An exotic atom with two τ⁻, one p̄ and two μ⁻ around a charge 8

Two τ⁻, one p̄ and two μ⁻, with masses rounded to 17, 9 and 1, move in the continuum around a fixed point charge, with Coulomb forces alone: H = Σ (pᵢ²/(2mᵢ) − 8/rᵢ) + Σ 1/rᵢⱼ. The τ⁻ are spin-½ fermions. The μ⁻ are spin-½ fermions. Bound the lowest energy E.

Final and intermediate bounds are rounded outwards (lower ones down, upper ones up). Gaps come from the printed bounds.

1. No repulsion. The 1s orbitals have exponents 136, 72 and 8 and energies −544, −288 and −32, so E ≥ −2·544 − 288 − 2·32 = −1440.

2. Pair projections. By Cauchy–Schwarz, 1/rᵢⱼ is at least 1/⟨rᵢⱼ⟩ times the projector on both being in 1s. For 1s exponents a and b, ⟨r⟩ = 3/(2a) + 3/(2b) − (3a² + 7ab + 3b²)/(2(a + b)³). With lengths in units of 1/8:
τ⁻τ⁻: ⟨r⟩ = 35/(16·17) ≤ 0.1287, and 8/0.1287 ≥ 62.16
τ⁻p̄: ⟨r⟩ = 3/34 + 3/18 − (3·17² + 7·17·9 + 3·9²)/(2·26³) ≤ 0.1929, and 8/0.1929 ≥ 41.47
τ⁻μ⁻: ⟨r⟩ = 3/34 + 3/2 − (3·17² + 7·17 + 3·1²)/(2·18³) ≤ 1.504, and 8/1.504 ≥ 5.31
p̄μ⁻: ⟨r⟩ = 3/18 + 3/2 − (3·9² + 7·9 + 3·1²)/(2·10³) ≤ 1.513, and 8/1.513 ≥ 5.28
μ⁻μ⁻: ⟨r⟩ = 35/16 ≤ 2.188, and 8/2.188 ≥ 3.65
Leaving 1s costs at least 408 for τ⁻, 216 for p̄ and 24 for μ⁻. The projectors commute, so it's enough to list the extra energy by how many of each species stay in 1s:
(2, 1, 2): 62.16 + 2·41.47 + 4·5.31 + 2·5.28 + 3.65 = 180.55
(2, 1, 1): 24 + 62.16 + 2·41.47 + 2·5.31 + 5.28 = 185
(2, 1, 0): 2·24 + 62.16 + 2·41.47 = 193.1
(2, 0, 2): 216 + 62.16 + 4·5.31 + 3.65 = 303.05
(1, 1, 2): 408 + 41.47 + 2·5.31 + 2·5.28 + 3.65 = 474.3
In all other cases the excitations alone cost more than the first row. The least is at (2, 1, 2), so E ≥ −1440 + 180.55 ≥ −1259.5.

3. A trial state. The orbital e^(−ar) has ⟨p²⟩ = a² and ⟨1/r⟩ = a, and repels e^(−br) by ab(a² + 3ab + b²)/(a + b)³. Use e^(−130r) for τ⁻, e^(−60r) for p̄ and e^(−5r) for μ⁻, with opposite spins for the two τ⁻ and for the two μ⁻.
τ⁻: 130²/34 − 8·130 ≤ −542.9
p̄: 60²/18 − 8·60 = −280
μ⁻: 5²/2 − 8·5 = −27.5
τ⁻τ⁻: ⟨1/r⟩ = 5·130/8 = 81.25
τ⁻p̄: ⟨1/r⟩ = 130·60·(130² + 3·130·60 + 60²)/190³ ≤ 49.93
τ⁻μ⁻: ⟨1/r⟩ = 130·5·(130² + 3·130·5 + 5²)/135³ ≤ 4.99
p̄μ⁻: ⟨1/r⟩ = 60·5·(60² + 3·60·5 + 5²)/65³ ≤ 4.95
μ⁻μ⁻: ⟨1/r⟩ = 5·5/8 ≤ 3.13
E ≤ −2·542.9 − 280 − 2·27.5 + 81.25 + 2·49.93 + 4·4.99 + 2·4.95 + 3.13 = −1206.7.

Result: −1259.5 ≤ E ≤ −1206.7. The gap is 22.6% of the trial energy's rise above step 1, 233.3. The trial orbitals correspond to charges of about 7.65 for τ⁻, 6.67 for p̄ and 5.00 for μ⁻.

Second case. Two τ⁻, one p̄ and two μ⁻, with masses rounded to 17, 9 and 1, move in the continuum around a fixed point charge, with Coulomb forces alone: H = Σ (pᵢ²/(2mᵢ) − 10/rᵢ) + Σ 1/rᵢⱼ.

1. No repulsion. The 1s orbitals have exponents 170, 90 and 10 and energies −850, −450 and −50, so E ≥ −2·850 − 450 − 2·50 = −2250.

2. Pair projections. With lengths in units of 1/10:
τ⁻τ⁻: ⟨r⟩ = 35/(16·17) ≤ 0.1287, and 10/0.1287 ≥ 77.70
τ⁻p̄: ⟨r⟩ = 3/34 + 3/18 − (3·17² + 7·17·9 + 3·9²)/(2·26³) ≤ 0.1929, and 10/0.1929 ≥ 51.84
τ⁻μ⁻: ⟨r⟩ = 3/34 + 3/2 − (3·17² + 7·17 + 3·1²)/(2·18³) ≤ 1.504, and 10/1.504 ≥ 6.64
p̄μ⁻: ⟨r⟩ = 3/18 + 3/2 − (3·9² + 7·9 + 3·1²)/(2·10³) ≤ 1.513, and 10/1.513 ≥ 6.60
μ⁻μ⁻: ⟨r⟩ = 35/16 ≤ 2.188, and 10/2.188 ≥ 4.57
Leaving 1s costs at least 637.5 for τ⁻, 337.5 for p̄ and 37.5 for μ⁻.
(2, 1, 2): 77.70 + 2·51.84 + 4·6.64 + 2·6.60 + 4.57 = 225.71
(2, 1, 1): 37.5 + 77.70 + 2·51.84 + 2·6.64 + 6.60 = 238.76
(2, 1, 0): 2·37.5 + 77.70 + 2·51.84 = 256.38
(2, 0, 2): 337.5 + 77.70 + 4·6.64 + 4.57 = 446.33
(1, 1, 2): 637.5 + 51.84 + 2·6.64 + 2·6.60 + 4.57 = 720.39
In all other cases the excitations alone cost more than the first row. The least is at (2, 1, 2), so E ≥ −2250 + 225.71 ≥ −2024.3.

3. A trial state. Use e^(−163r) for τ⁻, e^(−80r) for p̄ and e^(−7r) for μ⁻, with opposite spins for the two τ⁻ and for the two μ⁻.
τ⁻: 163²/34 − 10·163 ≤ −848.5
p̄: 80²/18 − 10·80 ≤ −444.4
μ⁻: 7²/2 − 10·7 = −45.5
τ⁻τ⁻: ⟨1/r⟩ = 5·163/8 ≤ 101.88
τ⁻p̄: ⟨1/r⟩ = 163·80·(163² + 3·163·80 + 80²)/243³ ≤ 65.52
τ⁻μ⁻: ⟨1/r⟩ = 163·7·(163² + 3·163·7 + 7²)/170³ ≤ 6.98
p̄μ⁻: ⟨1/r⟩ = 80·7·(80² + 3·80·7 + 7²)/87³ ≤ 6.92
μ⁻μ⁻: ⟨1/r⟩ = 5·7/8 ≤ 4.38
E ≤ −2·848.5 − 444.4 − 2·45.5 + 101.88 + 2·65.52 + 4·6.98 + 2·6.92 + 4.38 ≤ −1953.3.

Result: −2024.3 ≤ E ≤ −1953.3. The gap is 23.9% of the trial energy's rise above step 1, 296.7. The trial orbitals correspond to charges of about 9.59 for τ⁻, 8.89 for p̄ and 7.00 for μ⁻.

Third case. Two τ⁻, one p̄ and two μ⁻, with masses rounded to 17, 9 and 1, move in the continuum around a fixed point charge, with Coulomb forces alone: H = Σ (pᵢ²/(2mᵢ) − 12/rᵢ) + Σ 1/rᵢⱼ.

1. No repulsion. The 1s orbitals have exponents 204, 108 and 12 and energies −1224, −648 and −72, so E ≥ −2·1224 − 648 − 2·72 = −3240.

2. Pair projections. With lengths in units of 1/12:
τ⁻τ⁻: ⟨r⟩ = 35/(16·17) ≤ 0.1287, and 12/0.1287 ≥ 93.24
τ⁻p̄: ⟨r⟩ = 3/34 + 3/18 − (3·17² + 7·17·9 + 3·9²)/(2·26³) ≤ 0.1929, and 12/0.1929 ≥ 62.20
τ⁻μ⁻: ⟨r⟩ = 3/34 + 3/2 − (3·17² + 7·17 + 3·1²)/(2·18³) ≤ 1.504, and 12/1.504 ≥ 7.97
p̄μ⁻: ⟨r⟩ = 3/18 + 3/2 − (3·9² + 7·9 + 3·1²)/(2·10³) ≤ 1.513, and 12/1.513 ≥ 7.93
μ⁻μ⁻: ⟨r⟩ = 35/16 ≤ 2.188, and 12/2.188 ≥ 5.48
Leaving 1s costs at least 918 for τ⁻, 486 for p̄ and 54 for μ⁻.
(2, 1, 2): 93.24 + 2·62.20 + 4·7.97 + 2·7.93 + 5.48 = 270.86
(2, 1, 1): 54 + 93.24 + 2·62.20 + 2·7.97 + 7.93 = 295.51
(2, 1, 0): 2·54 + 93.24 + 2·62.20 = 325.64
(2, 0, 2): 486 + 93.24 + 4·7.97 + 5.48 = 616.6
(1, 1, 2): 918 + 62.20 + 2·7.97 + 2·7.93 + 5.48 = 1017.48
In all other cases the excitations alone cost more than the first row. The least is at (2, 1, 2), so E ≥ −3240 + 270.86 ≥ −2969.2.

3. A trial state. Use e^(−197r) for τ⁻, e^(−100r) for p̄ and e^(−9r) for μ⁻, with opposite spins for the two τ⁻ and for the two μ⁻.
τ⁻: 197²/34 − 12·197 ≤ −1222.5
p̄: 100²/18 − 12·100 ≤ −644.4
μ⁻: 9²/2 − 12·9 = −67.5
τ⁻τ⁻: ⟨1/r⟩ = 5·197/8 ≤ 123.13
τ⁻p̄: ⟨1/r⟩ = 197·100·(197² + 3·197·100 + 100²)/297³ ≤ 81.15
τ⁻μ⁻: ⟨1/r⟩ = 197·9·(197² + 3·197·9 + 9²)/206³ ≤ 8.97
p̄μ⁻: ⟨1/r⟩ = 100·9·(100² + 3·100·9 + 9²)/109³ ≤ 8.89
μ⁻μ⁻: ⟨1/r⟩ = 5·9/8 ≤ 5.63
E ≤ −2·1222.5 − 644.4 − 2·67.5 + 123.13 + 2·81.15 + 4·8.97 + 2·8.89 + 5.63 ≤ −2879.6.

Result: −2969.2 ≤ E ≤ −2879.6. The gap is 24.9% of the trial energy's rise above step 1, 360.4. The trial orbitals correspond to charges of about 11.6 for τ⁻, 11.1 for p̄ and 9.00 for μ⁻.